7 repelling beads joined by 11 springs

Classical beads a to g move in a plane. Each of the springs ab, ae, bc, bd, be, bf, cd, cg, de, df, ef has the energy r²/2, and each of the 21 pairs of beads adds −ln r, r being their distance. Springs can cross. Enclose the lowest energy E₀.

Bounds are rounded outwards (lower ones down, upper ones up), the best c down, and energies in other dimensions up. Gaps come from the printed bounds.

For any w > 0, −ln r ≥ m(w) − wr²/2 with m = (1 + ln w)/2, and equality at w = 1/r². Giving each pair a weight w leaves Σ m(w) plus a quadratic form in the positions, with the matrix Ω = L − L(w), where L is the springs' graph Laplacian and L(w) that of the weights. So Ω ⪰ 0 proves E₀ ≥ Σ m(w).

Equal weights. The degrees are 2, 5, 3, 4, 4, 3, 1, and det(λ − L) = λ(λ⁶ − 22λ⁵ + 191λ⁴ − 826λ³ + 1838λ² − 1928λ + 693). Its lowest nonzero root, 0.7091, must cover the eigenvalue 7w of L(w), so w = 0.1013 and E₀ ≥ −13.55.

Paths. There are 11, 7, 3 pairs at graph distances D = 1, 2, 3. Try w = c/D². By Cauchy–Schwarz a pair's r² is at most D times the sum of r² along a shortest path, so it loads each spring there by c/D, shared equally among such paths. The loads, divided by c, are
bc: 1 + 3/2 + 2/3 = 3.1667
cg: 1 + 2/2 + 3/3 = 3
ab cd: 1 + 2/2 + 1/3 = 2.3333
bf de: 1 + 1/2 + (1/2)/3 = 1.6667
ae: 1 + 1/2 = 1.5
be df: 1 + (1/2)/2 + (1/2)/3 = 1.4167
bd ef: 1 + (1/2)/2 = 1.25
Loads up to 1 keep Ω ⪰ 0, so c ≈ 0.3158. The unrounded c gives m ≈ −0.0763, −0.7695, −1.1750 and E₀ ≥ −9.76. Testing Ω directly allows c = 0.3969, for −7.36.

Free weights. E is convex in the Gram matrix of the beads, so its minimum in 6 dimensions is easy to find, and its unrounded distances give the best w, here rounded down.
pairs | D | r | w | m
ab | 1 | 1.591 | 0.395 | 0.0356
ae | 1 | 1.187 | 0.709 | 0.3281
bc | 1 | 1.907 | 0.274 | −0.1473
bd | 1 | 0.905 | 1.21 | 0.5953
be | 1 | 0.968 | 1.06 | 0.5291
bf | 1 | 1.331 | 0.564 | 0.2136
cd | 1 | 1.529 | 0.427 | 0.0745
cg | 1 | 1.772 | 0.318 | −0.0729
de | 1 | 1.477 | 0.458 | 0.1096
df | 1 | 1.100 | 0.825 | 0.4038
ef | 1 | 1.010 | 0.98 | 0.4899
ac | 2 | 3.421 | 0.0854 | −0.7302
ad | 2 | 2.429 | 0.169 | −0.3889
af | 2 | 2.197 | 0.207 | −0.2875
bg | 2 | 3.662 | 0.0745 | −0.7985
ce | 2 | 2.820 | 0.125 | −0.5397
cf | 2 | 2.629 | 0.144 | −0.4690
dg | 2 | 3.266 | 0.0937 | −0.6838
ag | 3 | 5.106 | 0.0383 | −1.1312
eg | 3 | 4.591 | 0.0474 | −1.0246
fg | 3 | 4.350 | 0.0528 | −0.9706
Ω has the diagonal 0.396, 1.423, 1.627, 0.817, 0.621, 0.227, 0.375, and exact elimination finds only the positive pivots 0.396, 0.499, 0.897, 0.303, 0.01, 0.001. So E₀ ≥ −4.465. Weights of 14 digits (<0.01 s) give −4.442494, and with the best of 150 descents in 2D,
−4.442494 ≤ E₀ ≤ −4.442493.

Relative to the spring energy, which the virial theorem fixes at 10.5, the gap is 87% with equal weights, 51% with paths, 28% with the best c and under 0.0001% with free weights. The relaxed optimum spans 2 dimensions (numerically), with Σx² = 18.8, 2.43 along its principal axes. In 1D the best found is −3.189.